Boundary terms in a cluster bound for the Hubbard model on a chain with triangles, four-rings and three sites per cell at n = 1

Spin-½ electrons move on an infinite one-dimensional lattice with sites A, B and C in each cell. Each cell's bonds, with the far end's cell offset in brackets, are of three types:
  α: A–B
  β: A–C, B–C
  γ: A–A(1), B–B(1)
Coordination numbers are 4 for A and B, and 2 for C.

  H = −Σ_bonds t T_ij + Σ_sites U d_i,

with T_ij = Σ_σ (c†_iσ c_jσ + h.c.), n_i = n_i↑ + n_i↓ and d_i = n_i↑ n_i↓. Here t = 1 and U = 4. There is n = 1 electron per site, and e is the ground-state energy per site.

Take the cluster A0 B0 A1 B1 C1 A2, with sites numbered 1 to 6 in that order. Sites are named by position, so B1 is site B of cell 1. Which equalities between the means of equivalent operators raise its lower bound on e most, starting from equal weights?

Bounds are rounded outwards (lower ones down, upper ones up). Gaps and percentages come from the printed numbers.

Averaging a ground state over the lattice's symmetries keeps its energy and gives equivalent terms equal means. The equivalent sites are A ~ B. So if a cluster operator h has the same total coefficient, for each type of term, as one cell of H − μ Σ n_i, then 3e − 3μ = ⟨h⟩, which is at least the lowest level λ of h over all sectors of particle number and Sᶻ. Each bound has its own best μ, and a cluster's means refer to a mixture of the lowest states of h with the right density. The cluster has the bonds α 12 34, β 35 45, γ 13 24 36. Equal weights give
  h = −0.5(T_12 + T_34) − (T_35 + T_45) − (2/3)(T_13 + T_24 + T_36) + 1.6(d_1 + d_2 + d_3 + d_4 + d_6) + 4 d_5 − μ[0.4(n_1 + n_2 + n_3 + n_4 + n_6) + n_5],
and e ≥ −1.0868 at μ ≈ 2.23. The largest sector has 400 states. Some of the means that should agree are (uncertified)
  d_1 0.163, d_2 0.161, d_3 0.160, d_4 0.128, d_6 0.123;
  T_12 1.355, T_34 0.341;
  T_35 0.840, T_45 1.380;
  T_13 0.697, T_24 0.768, T_36 1.393;
  n_1 1.057, n_2 1.044, n_3 0.963, n_4 0.940, n_6 0.996.

Upper bounds come from trial states. Uncorrelated sites, filled at random so as to minimize just the on-site terms, have energy 0. A Hartree–Fock state in a doubled cell (local spins up to 0.40, hardly any net spin) gives e ≤ −0.6229. Matrix-product states of bond dimension 16, 40 and 100 give e ≤ −0.7014, −0.7241 and −0.7366. A gap is the distance from a lower bound to −0.7366, relative to the energy 0.7366 gained over the uncorrelated sites.

If operators F and G are equivalent in the lattice, a multiple of F − G may be added to h, and the best one forces ⟨F⟩ = ⟨G⟩. We write S_i for the spin at i, X_ij = Σ_σ (c†_iσ c_jσ + h.c.) n_i,−σ and Y_ij = Σ_σ (c†_iσ c_jσ + h.c.)(n_i,−σ − n_j,−σ)². For the five types of operator whose means disagree most, among simple ones on up to three orbitals, imposing just the most violated relation gives
  T_12 − T_34, with mean 1.014: e ≥ −1.0229;
  Y_12 − Y_34, with mean 0.971: e ≥ −1.0199;
  n_3 T_12 − n_2 T_34, with mean 0.939: e ≥ −1.0419;
  n_1 T_36 − n_6 T_13, with mean 0.802: e ≥ −1.0614;
  Y_36 − Y_13, with mean 0.737: e ≥ −1.0622.
Each step below makes such trials and keeps the best, reoptimizing all coefficients. An arrow is a translation, and ~ another symmetry.
step | F | G | their sites | ⟨F⟩, ⟨G⟩ before | both after | lower bound | its rise as a share of the starting gap
1 | Y_12 | Y_34 | A0 B0 → A1 B1 | 1.129, 0.158 | 0.417 | −1.0199 | 19%
2 | n_2 T_45 | n_6 T_35 | B0 B1 C1 ~ A2 A1 C1 | 1.359, 0.730 | 1.076 | −1.0048 | 4.3%
3 | n_1 T_24 | n_4 T_13 | A0 B0 B1 ~ B1 A0 A1 | 1.230, 0.623 | 1.010 | −0.9918 | 3.7%
4 | X_23 | X_64 | B0 A1 ~ A2 B1 | −0.021, −0.288 | −0.136 | −0.9838 | 2.3%
5 | n_2 S_3·S_6 | n_6 S_2·S_4 | B0 A1 A2 ~ A2 B0 B1 | −0.197, −0.321 | −0.225 | −0.9783 | 1.6%
6 | d_3 T_24 | d_2 T_13 | A1 B0 B1 ~ B0 A0 A1 | 0.186, 0.078 | 0.138 | −0.9710 | 2.1%
7 | n_1 n_2 | n_3 n_4 | A0 B0 → A1 B1 | 1.081, 0.856 | 0.970 | −0.9651 | 1.7%
8 | n_2 n_4 | n_1 n_3 | B0 B1 ~ A0 A1 | 0.968, 0.816 | 0.890 | −0.9606 | 1.3%
9 | n_1 S_3·S_5 | n_2 S_4·S_5 | A0 A1 C1 ~ B0 B1 C1 | −0.190, −0.318 | −0.237 | −0.9543 | 1.8%
10 | n_6 T_24 | n_2 T_36 | A2 B0 B1 ~ B0 A1 A2 | 1.084, 0.876 | 0.992 | −0.9514 | 0.8%
11 | n_6 S_3·S_4 | n_3 S_1·S_2 | A2 A1 B1 → A1 A0 B0 | −0.015, −0.135 | −0.009 | −0.9487 | 0.8%
12 | n_6 d_3 | n_3 d_6 | A2 A1 ~ A1 A2 | 0.132, 0.042 | 0.113 | −0.9361 | 3.6%
13 | n_6 T_45 | n_2 T_35 | A2 B1 C1 ~ B0 A1 C1 | 1.147, 0.918 | 0.980 | −0.9315 | 1.3%
14 | n_5 T_36 | n_5 T_13 | C1 A1 A2 ~ C1 A0 A1 | 1.046, 0.938 | 0.986 | −0.9297 | 0.5%
15 | n_6 T_23 | n_2 T_46 | A2 B0 A1 ~ B0 B1 A2 | −0.097, −0.233 | −0.154 | −0.9281 | 0.5%

At step 12 the largest mismatch, 0.093 between n_2 d_3 and n_4 d_6, would have gained 0.0067, against 0.0126 for the one kept. Steps 1, 2, 3, 4, 5, 6, 7, 8, 9, 10, 11, 12, 13, 14 and 15 bring in operators that h did not contain. Rounded to three decimals, the final certificate, at μ = 2.077, adds to h
  0.377(Y_12 − Y_34) + 0.061(n_2 T_45 − n_6 T_35) + 0.168(n_1 T_24 − n_4 T_13) + 0.162(X_23 − X_64) + 0.182(n_2 S_3·S_6 − n_6 S_2·S_4) + 0.696(d_3 T_24 − d_2 T_13) + 0.335(n_1 n_2 − n_3 n_4) + 0.316(n_2 n_4 − n_1 n_3) + 0.329(n_1 S_3·S_5 − n_2 S_4·S_5) + 0.125(n_6 T_24 − n_2 T_36) + 0.149(n_6 S_3·S_4 − n_3 S_1·S_2) + 1.03(n_6 d_3 − n_3 d_6) + 0.13(n_6 T_45 − n_2 T_35) + 0.098(n_5 T_36 − n_5 T_13) + 0.071(n_6 T_23 − n_2 T_46).
With 0, 1, 2, … electrons the lowest levels are about 0.00, −3.29, −6.17, −7.54, −8.54, −9.016, −9.016, −9.014, −8.96, −8.24, −6.86, −3.99, −0.46. The proved minimum gives e ≥ [−9.0156 + 2.077 × 3]/3 = −0.9282. A separate certificate, not shown, has less rounded coefficients, and its own minimum over all particle numbers gives −0.9281.

Optimizing the weights of H's terms imposes 12 relations and gives −0.9209. Whole families, with P_ij = c†_i↑ c†_i↓ c_j↓ c_j↑ + h.c., S_ij = ½ c†_i σ c_j + h.c. (σ being the Pauli matrices) and R_kij = c†_k↑ c†_k↓ (c_i↓ c_j↑ + c_j↓ c_i↑) + h.c., add to that:
family | more relations | lower bound | share of that gap closed
+ S_k·S_ij | 33 | −0.8853 | 19%
+ X_ij | 21 | −0.8970 | 13%
+ n_k T_ij | 33 | −0.8983 | 12%
+ d_k T_ij | 33 | −0.8991 | 12%
+ R_kij | 33 | −0.8996 | 12%
+ d_k S_i·S_j | 33 | −0.9037 | 9.3%
+ n_k S_i·S_j | 33 | −0.9043 | 9.0%
+ Y_ij | 8 | −0.9058 | 8.2%
+ T_ij | 4 | −0.9075 | 7.3%
+ S_i·S_j | 8 | −0.9104 | 5.7%
+ n_i n_j | 8 | −0.9122 | 4.7%
+ n_i d_j | 21 | −0.9126 | 4.5%
+ n_k n_i n_j | 9 | −0.9126 | 4.5%
+ P_ij | 8 | −0.9149 | 3.3%
+ d_i d_j | 8 | −0.9198 | 0.6%
+ the families on up to two orbitals together | 86 | −0.8787 | 23%
The first eight families' largest mismatches at the optimized weights are S_4·S_56 0.217 against S_3·S_25 0.025; X_32 −0.006 against X_64 −0.346; n_5 T_23 0.014 against n_5 T_46 −0.590; d_6 T_23 0.061 against d_2 T_46 −0.041; R_312 −0.008 against R_634 −0.121; d_6 S_3·S_5 −0.026 against d_2 S_4·S_5 −0.061; n_1 S_2·S_3 0.010 against n_3 S_4·S_6 −0.120; Y_23 −0.028 against Y_46 −0.361.
The last row took 14 s from a warm start, and the 15 chosen relations reach 76% of its gain over their starting point.

The gap 0.1421 of the best bound splits among the terms of H by the difference of their uncertified means:
term | coefficient per site | mean in the bound | in the best trial state | part of the gap
d_i on A and B | 8/3 | 0.15959 | 0.15526 | −0.012
d_i on C | 4/3 | 0.10411 | 0.09703 | −0.009
T_ij on α bonds | −1/3 | 0.54227 | 0.35434 | 0.063
T_ij on β bonds | −2/3 | 0.90800 | 0.96028 | −0.035
T_ij on γ bonds | −2/3 | 0.98542 | 0.78269 | 0.135

Result: −0.8787 ≤ e ≤ −0.7366, a gap of 19%. The lower bound comes from adding the families on up to two orbitals together, by a separate certificate that is not shown. The best mean-field energy found, −0.6229, is too high by 0.1137 to 0.2558.